Choosing operators to bound an electron attachment energy: the π electrons of azete with its C1–H5 bond stretched to 2.25 Å

Azete (C₃H₃N, SMILES C1=CN=C1, with its heavy atoms numbered from the left), with its C1–H5 bond stretched from 1.07 to 2.25 Å. Bond lengths in Å: C1–C2 1.33; N–C4 1.27. We keep 4 electrons in 4 atom-centred combinations of RHF/6-31G* orbitals, and freeze the other 24. They are 1 = p(C1), 2 = p(C2), 3 = p(N), 4 = p(C4).

Let a_p and b_p remove an up and a down electron from orbital p, and E_pq = a_p†a_q + b_p†b_q. Then H = Σ h_pq E_pq + ½ Σ (pq|rs) (E_pq E_rs − δ_qr E_ps) is defined by these rounded integrals, with h_pq = h_qp and (pq|rs) = (qp|rs) = (rs|pq). Any others are set to zero. That can drop small repulsion integrals, apart from their mean field, which we add to h. With that and the rounding, this H is only a model of the active space. Energies are in millihartree.
h11 = −1262, h22 = −1299, h33 = −1438, h44 = −1293, h12 = −150, h13 = −1, h14 = −107, h23 = −96, h24 = −21, h34 = −161
(11|11) = 625, (11|22) = 340, (11|33) = 238, (11|44) = 300, (22|22) = 625, (22|33) = 305, (22|44) = 247, (33|33) = 727, (33|44) = 361, (44|44) = 628
(12|12) = 6, (14|14) = 3, (23|23) = 2, (34|34) = 7
(11|12) = −8, (11|13) = 5, (11|24) = 4, (22|12) = −8, (22|13) = 3, (22|14) = 2, (22|23) = −2, (22|34) = 2, (33|13) = 7, (33|24) = 5, (33|34) = −12, (44|13) = 3, (44|14) = −2, (44|23) = 2, (44|24) = 2, (44|34) = −8

Let E₁ be the lowest energy of this finite-basis H for 4 electrons with total spin 0 (sector 1), and E₂ that for 5 electrons with total spin 1/2 (sector 2), in the same orbitals. To bound E₂ − E₁ we need both energies from both sides. ⟨H⟩ is linear in the moments γ_pq = ⟨E_pq⟩ and Γ(pq|rs) = ⟨E_pq E_rs⟩ − δ_qr γ_ps, the spin-free one- and two-electron reduced density matrices (RDMs). As H is real, we can take the state to be real, with γ_pq = γ_qp and Γ(pq|rs) = Γ(rs|pq) = Γ(qp|sr). Minimizing ⟨H⟩ over all values of the moments that meet a chosen set of necessary conditions is a semidefinite program, and gives a lower bound (the variational 2-RDM method, or bootstrap).

Our operators are the excitations E_pq, the triplet excitations M_pq = √6 b_p†a_q, the singlet pairs S_pq = b_q a_p + b_p a_q, the triplet pairs T_pq = √6 a_q a_p, the hole pairs S† and T†, and c_p = √2 a_p and c†. The square roots only clear fractions. Averaging a state over all directions of its spin leaves γ and Γ unchanged, so we always do so, for trial states too. Then γ and Γ determine the averages of our operators' products. Normal ordering gives
⟨E_pq†E_rs⟩ = δ_pr γ_qs + Γ(qp|rs)

The N-representability conditions that we impose are:
- Sum rules, two for the number of electrons and one for the total spin: in sector 1, Σ γ_pp = 4, Σ_r Γ(pq|rr) = 3γ_pq and Σ_r Γ(pr|rq) = 0, and in sector 2, Σ γ_pp = 5, Σ_r Γ(pq|rr) = 4γ_pq and Σ Γ(pq|qp) = −4.
- Box bounds: 0 ≤ γ_pp ≤ 2, 0 ≤ Γ(pp|qq) ≤ 4, and any other γ is within ±1 and Γ within ±2.
- ⟨A†A⟩ ≥ 0 for each single operator A above.
- The square O†O has ⟨O†O⟩ ≥ 0 for every real combination O of the operators in a chosen basis, so that their moment matrix ⟨A†B⟩ is positive semidefinite. It has a block for each type of operator, and the constant 1 counts as type E. Complete blocks give the P (S, T), Q (S†, T†) and G (E, M) conditions.

This H is small enough to diagonalize, so we do that first. To make a trial state for each sector, we take the main kets of its exact lowest state, and optimize and round their amplitudes. Each trial state, which we don't normalize, gives an upper bound. In its kets, pq creates the singlet pair a_p†b_q† + a_q†b_p†, pp creates a_p†b_p†, and a lone p creates a_p†.
ψ₁ = 50|12 34⟩ + 41|12 33⟩ + 33|11 34⟩ + 32|22 34⟩ + 29|11 33⟩ + 25|12 44⟩ + 23|22 33⟩ + 16|22 44⟩ + 15|11 44⟩ − 9|23 44⟩ − 6|14 22⟩ + 5|24 33⟩ − 4|13 44⟩ − 3|13 22⟩ − 3|14 23⟩ − 2|11 23⟩ + 2|11 24⟩
Its energy is U₁ ≈ −3924.688, and its correlation energy, counted from the determinant of its most occupied natural orbitals, is 68. The orbitals hold 1.01, 0.98, 1.14 and 0.87 electrons.

ψ₂ = 50|12 33 4⟩ − 50|12 44 3⟩ + 49|22 34 1⟩ − 46|11 34 2⟩ − 44|11 33 2⟩ + 39|11 33 4⟩ + 35|22 33 4⟩ + 34|22 33 1⟩ − 32|22 44 3⟩ − 26|11 44 3⟩ + 25|22 44 1⟩ − 24|11 44 2⟩ − 12|23 44 1⟩ − 10|14 33 2⟩ + 9|14 22 3⟩ − 6|33 44 2⟩ + 5|11 23 4⟩ + 3|11 22 4⟩
Its energy is U₂ ≈ −3772.722, and its correlation energy, counted from the determinant of its most occupied natural orbitals, is 31. The orbitals hold 1.26, 1.21, 1.39 and 1.14 electrons. We also solve each sector with complete blocks beforehand, and use those bounds and the exact energies to decide when to stop.

Each sector's gap is its U minus its lower bound, a gain is a rise of that bound, and the window on E₂ − E₁ is the sum of the two gaps. We use one basis for both sectors. We start with these operators in the basis:
Complete blocks: S, S†, T, T†
The bounds are then −3973.7 and −3798.77.

At each step we look for single operators or groups of up to three that would rule out either sector's minimizer, and shortlist them by cheap estimates that use the trial states. We try each candidate by solving both sectors again, and keep the one that narrows the window most per operator. Those that we show or work through are picked afterwards: the winner, the best for each sector alone, and a sample that favours the better ones. We give each with the lowest eigenvalue that its block would have at each sector's minimizer. It can gain only where that is negative. Choices are made before rounding, and ties or very near ties are broken arbitrarily. Gains, losses and computed bounds follow from the rounded gaps, so a very small gain or loss shows as zero. Moments, matrix entries, weights and other diagnostics are each rounded from unrounded values, so they can disagree in the last digits, or show as zero when small. Numbers are computed in floating point unless they are called proved. Proved bounds are rounded outwards, and their differences come from the printed numbers. By the minimizer we mean the optimal moments, taken near their analytic centre if they aren't unique.

The dual solution is a certificate: it writes ⟨H⟩ as the bound plus nonnegative terms, such as weighted squares. A term's slack is its value in ψ, so the slacks add up to the gap and show where the bound, or ψ, falls short. In a tight certificate, an operator's square can therefore have a large weight only if the operator nearly annihilates ψ. A certificate's split into squares isn't unique, so squares that we quote in different places can come from different splits.

Step 1. The gaps are 49.0 and 26.05. We try 11 candidates, and show 7.
Sector 1. Terms with most slack, taking at most one from each block: the square of T14 + 0.73 T23 − 0.45 T24 − 0.45 T13 + … with weight 13 has 10; the square of T23† + 0.73 T14† + 0.45 T13† + 0.45 T24† + … with weight 13 has 10; the square of S23† + 0.96 S14† + 0.69 S13† − 0.53 S33† + … with weight 14 has 9.
Sector 2. Slack in each block or other part of the certificate, leaving out any that rounds to zero: S 7.1, S† 5.7, T 1.4, T† 11.9.
Sector 2. Terms with most slack: the square of T23† + 0.96 T14† + 0.57 T13† + 0.54 T24† + … with weight 23 has 8; the square of S34 − 0.79 S44 − 0.6 S33 + 0.38 S12 + … with weight 36 has 2.9; the square of S33† + 0.77 S44† + 0.76 S34† + 0.74 S11† + … with weight 31 has 2.7.
The minimizer in sector 1 has Γ(11|33) = 1.68 (1.16 in ψ₁). For A = E33, B = E11 and C = E34,
⟨A†A⟩ = γ33 + Γ(33|33) = 1.47
⟨A†B⟩ = Γ(11|33) = 1.68, ⟨B†B⟩ = γ11 + Γ(11|11) = 1.27
⟨A†C⟩ = γ34 + Γ(33|34) = 1.34, ⟨B†C⟩ = Γ(11|34) = 0.78, ⟨C†C⟩ = γ44 + Γ(34|43) = 1.61
So O = A − 0.8B − 0.3C has ⟨O†O⟩ = −0.69, against 0.27 in ψ₁.
add | eigenvalue in sector 1 | in sector 2 | gain in sector 1 | in sector 2
E11, E22, E44 | −0.36 | 0.13 | 11.0 | 0.00
E11, E33, E34 | −0.41 | 0.068 | 25.3 | 0.00
E11, E33, E44 | −0.37 | 0.15 | 11.1 | 0.00
E14, E24 | 0.030 | −0.0018 | 0.0 | 0.01
E22, E34, E44 | −0.40 | 0.023 | 18.9 | 0.00
M31, M42 | −0.051 | 0.60 | 0.1 | 0.00
M41, M42 | −0.049 | 0.83 | 0.1 | 0.00
We keep E11, E33 and E34. The operator E33 − 1.2 E34 takes an electron from the antibonding combination of p(N) and p(C4), φ3 − 1.2φ4 (where φ_p is orbital p), which holds only 0.11 electrons. So its square averages to only 0.36 in ψ₁, against 1.6 for E33 alone. The new certificate in sector 1 has E33 in the square of E33 − 0.61 E11 − 0.52 E34, with weight 76, and its cross terms with E33 supply −79 of the coefficient −322 of γ34 in ⟨H⟩.

Step 2. The gaps are 23.72 and 26.05. We try 20 candidates, and show 5.
Sector 1. Slack by part: E 11.2, S 4.1, S† 3.1, T 2.6, T† 2.7.
Sector 1. Terms with most slack: the square of E33 − 0.61 E11 − 0.52 E34 with weight 76 has 11; the square of S13 + 0.73 S33 − 0.51 S24 − 0.49 S23 + … with weight 28 has 2.7.
The minimizer in sector 1 has Γ(11|33) = 1.27 (1.16 in ψ₁) and Γ(33|33) = 0.38 (0.44 in ψ₁). For A = E33, B = E11, C = E34 and D = E41,
⟨A†A⟩ = γ33 + Γ(33|33) = 1.4990
⟨A†B⟩ = Γ(11|33) = 1.2710, ⟨B†B⟩ = γ11 + Γ(11|11) = 1.3025
⟨A†C⟩ = γ34 + Γ(33|34) = 1.4091, ⟨B†C⟩ = Γ(11|34) = 0.9305, ⟨C†C⟩ = γ44 + Γ(34|43) = 1.635
⟨A†D⟩ = Γ(14|33) = 0.099, ⟨B†D⟩ = Γ(11|14) = 0.024, ⟨C†D⟩ = Γ(14|34) = 0.044, ⟨D†D⟩ = γ11 + Γ(14|41) = 0.73
So O = A − 0.6B − 0.5C − 0.1D has ⟨O†O⟩ = −0.0046, against 0.14 in ψ₁.
add | eigenvalue 1 | eigenvalue 2 | gain 1 | gain 2
E12, E22, E44 | −0.13 | −0.16 | 8.11 | 7.56
E21, E22, E44 | −0.16 | −0.13 | 8.26 | 6.33
E22 | −0.0010 | 0.062 | 0.12 | 0.00
E41 | −0.0032 | 0.031 | 0.31 | 0.00
E43, E44 | −0.11 | −0.073 | 13.96 | 7.19
We keep E43 and E44. The operator E43 − 1.2 E44 takes an electron from the antibonding combination of p(N) and p(C4), φ3 − 1.2φ4, which holds only 0.11 electrons. So its square averages to only 0.40 in ψ₁, against 1.8 for E43 alone. The new certificate in sector 1 has E43 in the square of E33 − 0.65 E44 − 0.59 E34 + 0.4 E43 + …, with weight 77.

Step 3. The gaps are 9.76 and 18.86. We try 16 candidates, and show 7.
Sector 2. The off-diagonal moments that lower the minimizer's energy most, relative to ψ₂, are γ23 = 0.250 (0.216 in ψ₂; coefficient −192 in ⟨H⟩, counting every term with this moment), γ14 = 0.320 (0.299 in ψ₂; coefficient −214 in ⟨H⟩), γ24 = −0.12 (−0.16 in ψ₂; coefficient −42 in ⟨H⟩) and Γ(13|33) = −0.27 (−0.22 in ψ₂; coefficient 14 in ⟨H⟩).
The minimizer in sector 1 has Γ(11|33) = 1.21 (1.16 in ψ₁). For A = E11, B = E33, C = E21 and D = E43,
⟨A†A⟩ = γ11 + Γ(11|11) = 1.291
⟨A†B⟩ = Γ(11|33) = 1.208, ⟨B†B⟩ = γ33 + Γ(33|33) = 1.549
⟨A†C⟩ = Γ(11|12) = 0.443, ⟨B†C⟩ = Γ(12|33) = 1.037, ⟨C†C⟩ = γ11 + Γ(12|21) = 1.70
⟨A†D⟩ = Γ(11|34) = 0.902, ⟨B†D⟩ = Γ(33|34) = 0.534, ⟨C†D⟩ = Γ(12|43) = 0.80, ⟨D†D⟩ = γ33 + Γ(34|43) = 1.80
So O = A − B + 0.5C − 0.4D has ⟨O†O⟩ = −0.071, against 0.15 in ψ₁.
add | eigenvalue 1 | eigenvalue 2 | gain 1 | gain 2
1 | −0.00019 | −0.014 | 0.01 | 2.31
E12, E22 | −0.024 | −0.056 | 0.97 | 3.34
E13 | −0.0088 | −0.0055 | 0.82 | 0.43
E14 | −0.00079 | −0.0084 | 0.11 | 0.89
E21 | −0.064 | −0.021 | 3.90 | 1.00
E22 | −0.00021 | −0.031 | 0.01 | 2.31
E41 | −0.0026 | −0.00074 | 0.29 | 0.07
We keep E21, which moves an electron from p(C1) to p(C2).

Step 4. The gaps are 5.86 and 17.86. We try 12 candidates, and show 9.
Sector 2. Terms with most slack: the square of E33 − 0.72 E44 + 0.62 E43 − 0.5 E11 + … with weight 64 has 5.5; the square of S12 − 0.73 S22 − 0.59 S11 − 0.42 S34 + … with weight 51 has 2.9; the square of S11† + 0.93 S44† + 0.78 S33† − 0.74 S13† + … with weight 18 has 2.3.
add | eigenvalue 1 | eigenvalue 2 | gain 1 | gain 2
1 | −0.0013 | −0.016 | 0.12 | 2.59
E12 | −0.030 | −0.00078 | 1.15 | 0.04
E12, E22 | −0.050 | −0.067 | 1.93 | 4.00
E13 | −0.0032 | −0.0025 | 0.31 | 0.18
E22 | −0.0020 | −0.043 | 0.12 | 2.59
E24 | −0.0033 | −0.00027 | 0.23 | 0.03
E31 | −0.00011 | −0.012 | 0.01 | 0.96
E32 | −0.0013 | −0.0019 | 0.16 | 0.24
E41 | −0.00012 | −0.00079 | 0.01 | 0.08
We keep E12 and E22.

Step 5. The gaps are 3.93 and 13.86. We try 14 candidates, and show 7.
Sector 1. Slack by part: E 0.93, S 1.17, S† 0.91, T 0.46, T† 0.46.
add | eigenvalue 1 | eigenvalue 2 | gain 1 | gain 2
E14, E41 | −0.0084 | −0.0048 | 0.56 | 0.40
E23 | −0.0060 | −0.0019 | 0.36 | 0.15
E24 | −0.0057 | −0.00023 | 0.33 | 0.01
E31 | −0.0051 | −0.000016 | 0.29 | 0.00
E31, E41 | −0.0059 | −0.013 | 0.41 | 0.74
E31, E41, E42 | −0.0059 | −0.021 | 0.44 | 1.06
E42 | −0.0045 | −0.0010 | 0.18 | 0.07
We keep E31 and E41. The operator E41 + 1.2 E31 puts an electron into the bonding combination of p(C4) and p(N), φ4 + 1.2φ3, which already holds 1.96 electrons. So its square averages to only 0.10 in ψ₂, against 0.62 for E41 alone. The new certificate in sector 2 has E41 in the square of E44 − 0.83 E33 − 0.67 E22 − 0.51 E31 − 0.48 E41 + …, with weight 28.

Step 6. The gaps are 3.52 and 13.12. We try 11 candidates, and show 7.
add | eigenvalue 1 | eigenvalue 2 | gain 1 | gain 2
E13, E14 | −0.0045 | −0.015 | 0.60 | 0.99
E14 | −0.0039 | −0.0036 | 0.24 | 0.32
E14, E24 | −0.0067 | −0.014 | 0.59 | 1.06
E23 | −0.0037 | −0.0020 | 0.13 | 0.17
E24 | −0.0040 | 0 | 0.10 | 0.00
E32 | −0.0062 | −0.0061 | 0.08 | 0.25
E32, E42 | −0.026 | −0.012 | 0.63 | 0.73
We keep E14 and E24. The operator E14 + E24 puts an electron into the bonding combination of p(C1) and p(C2), φ1 + φ2, which already holds 1.94 electrons. So its square averages to only 0.092 in ψ₂, against 0.50 for E14 alone. The new certificate in sector 2 has E14 in the square of E33 − 0.96 E44 − 0.8 E11 + 0.62 E14 + …, with weight 25.

Step 7. The gaps are 2.925 and 12.06. We try 9 candidates, and show 6.
Sector 1. Slack by part: E 0.61, S 0.72, S† 0.98, T 0.31, T† 0.31.
Sector 1. Terms with most slack: the square of S13† + 0.77 S11† − 0.7 S24† − 0.49 S22† + … with weight 8.0 has 0.7; the square of E22 − 0.84 E44 − 0.75 E11 + 0.57 E33 + … with weight 54 has 0.35.
Sector 2. Terms with most slack: the square of S12 − 0.69 S22 − 0.6 S11 − 0.59 S34 + … with weight 46 has 2.8; the square of E33 − 0.96 E44 − 0.8 E11 − 0.78 E34 + … with weight 25 has 2.1.
add | eigenvalue 1 | eigenvalue 2 | gain 1 | gain 2
E13 | −0.0048 | −0.011 | 0.337 | 0.36
E13, E23, E42 | −0.023 | −0.026 | 0.693 | 1.21
E13, E32 | −0.0085 | −0.019 | 0.644 | 0.99
E23, E42 | −0.0027 | −0.021 | 0.165 | 0.83
E32, E42 | −0.027 | −0.014 | 0.740 | 0.66
E42 | −0.0024 | −0.014 | 0.130 | 0.25
We keep E13 and E32. The new certificate in sector 2 has E13 in the square of E11 − 0.93 E33 − 0.6 E14 + 0.32 E13 + …, with weight 38.

Step 8. The gaps are 2.281 and 11.07. We try 2 candidates.
Sector 2. Off the diagonal, the energy is lowered most by γ23 = 0.230 (0.216 in ψ₂; coefficient −192 in ⟨H⟩), γ24 = −0.123 (−0.156 in ψ₂; coefficient −42 in ⟨H⟩) and γ14 = 0.305 (0.299 in ψ₂; coefficient −214 in ⟨H⟩).
add | eigenvalue 1 | eigenvalue 2 | gain 1 | gain 2
E23 | −0.013 | −0.010 | 0.348 | 0.24
E42 | −0.018 | −0.0061 | 0.207 | 0.15
We keep E23, which moves an electron from p(N) to p(C2). The operator E23 + E13 puts an electron into the bonding combination of p(C2) and p(C1), φ2 + φ1, which already holds 1.89 electrons. So its square averages to only 0.16 in ψ₁, against 0.64 for E23 alone. The new certificate in sector 1 has E23 in the square of E33 − 0.67 E22 − 0.64 E34 + 0.25 E23 + …, with weight 60.

Step 9. The gaps are 1.933 and 10.83. We try 1 candidate.
Sector 2. Slack by part: E 2.1, S 4.7, S† 2.6, T† 1.4.
add | eigenvalue 1 | eigenvalue 2 | gain 1 | gain 2
E42 | −0.0035 | −0.0071 | 0.057 | 0.35
We keep E42, which moves an electron from p(C2) to p(C4). The new certificate in sector 2 has E42 in the square of E41 − 0.99 E23 + 0.92 E22 − 0.63 E42 + …, with weight 16.

With 16 operators added, the gaps are 1.876 and 10.48. We stop here to keep the program small. Complete blocks would leave 0.923 and 7.40. This is what each of the earlier choices is now worth:
operators | loss in sector 1 if removed | in sector 2
E11, E33, E34 | 13.39 | 3.67
E43, E44 | 2.40 | 1.11
E21 | 1.61 | 0.46
E12, E22 | 2.09 | 1.75
E31, E41 | 0.464 | 1.52
E14, E24 | 0.356 | 1.10
E13, E32 | 0.884 | 0.75
E23 | 0.198 | 0.44

The sum-of-squares certificate for the conditions that we chose, rounded to rational numbers and verified in exact arithmetic, proves E₁ ≥ −3926.564. These are some of its main squares:
weight | operator | slack
133 | E33 − 0.52 E34 − 0.46 E11 − 0.34 E44 + … | 0.13
106 | E22 − 0.53 E44 − 0.51 E11 + 0.47 E12 + … | 0.13
65 | E11 − 0.96 E44 − 0.41 E34 − 0.33 E12 + … | 0.10
18 | S12 − 0.8 S22 − 0.79 S11 + 0.28 S23 + … | 0.04
To see why E34 and E33 go together, note that E34|12 34⟩ = E33|12 33⟩ and E34|14 23⟩ = −0.5 E33|12 33⟩. In ψ₁, |12 34⟩, |14 23⟩ and |12 33⟩ have amplitudes 50, −3 and 41, so they cancel in E34 − 1.3 E33. Its square averages to 0.49 in ψ₁, against 1.5 for E34 alone.

The sum-of-squares certificate for the conditions that we chose, rounded to rational numbers and verified in exact arithmetic, proves E₂ ≥ −3783.21. These are some of its main squares:
weight | operator | slack
81 | S44† + 0.51 S34† + 0.48 S14† − 0.13 S12† + … | 0.3
45 | S34 − 0.78 S44 − 0.53 S33 + 0.17 S14 + … | 2.5
40 | S12 − 0.68 S22 − 0.64 S11 + 0.09 S14 + … | 2.2
34 | E33 − 0.9 E11 − 0.72 E34 + 0.53 E14 + … | 1.0
Note that S44†|11 33 2⟩ = −S34†|11 34 2⟩. These kets have amplitudes −44 and −46 in ψ₂, so they cancel in S44† + 0.96 S34†. Its square averages to 0.012 in ψ₂, against 0.44 for S44† alone.

With the trial states, we have proved −3926.57 ≤ E₁ ≤ −3924.68 and −3783.21 ≤ E₂ ≤ −3772.72, and so 141.47 ≤ E₂ − E₁ ≤ 153.85. In particular, sector 1 is the lower. This holds for this rounded H, and is not a bound for the real molecule. Our earlier diagonalization gave E₂ − E₁ ≈ 151.27.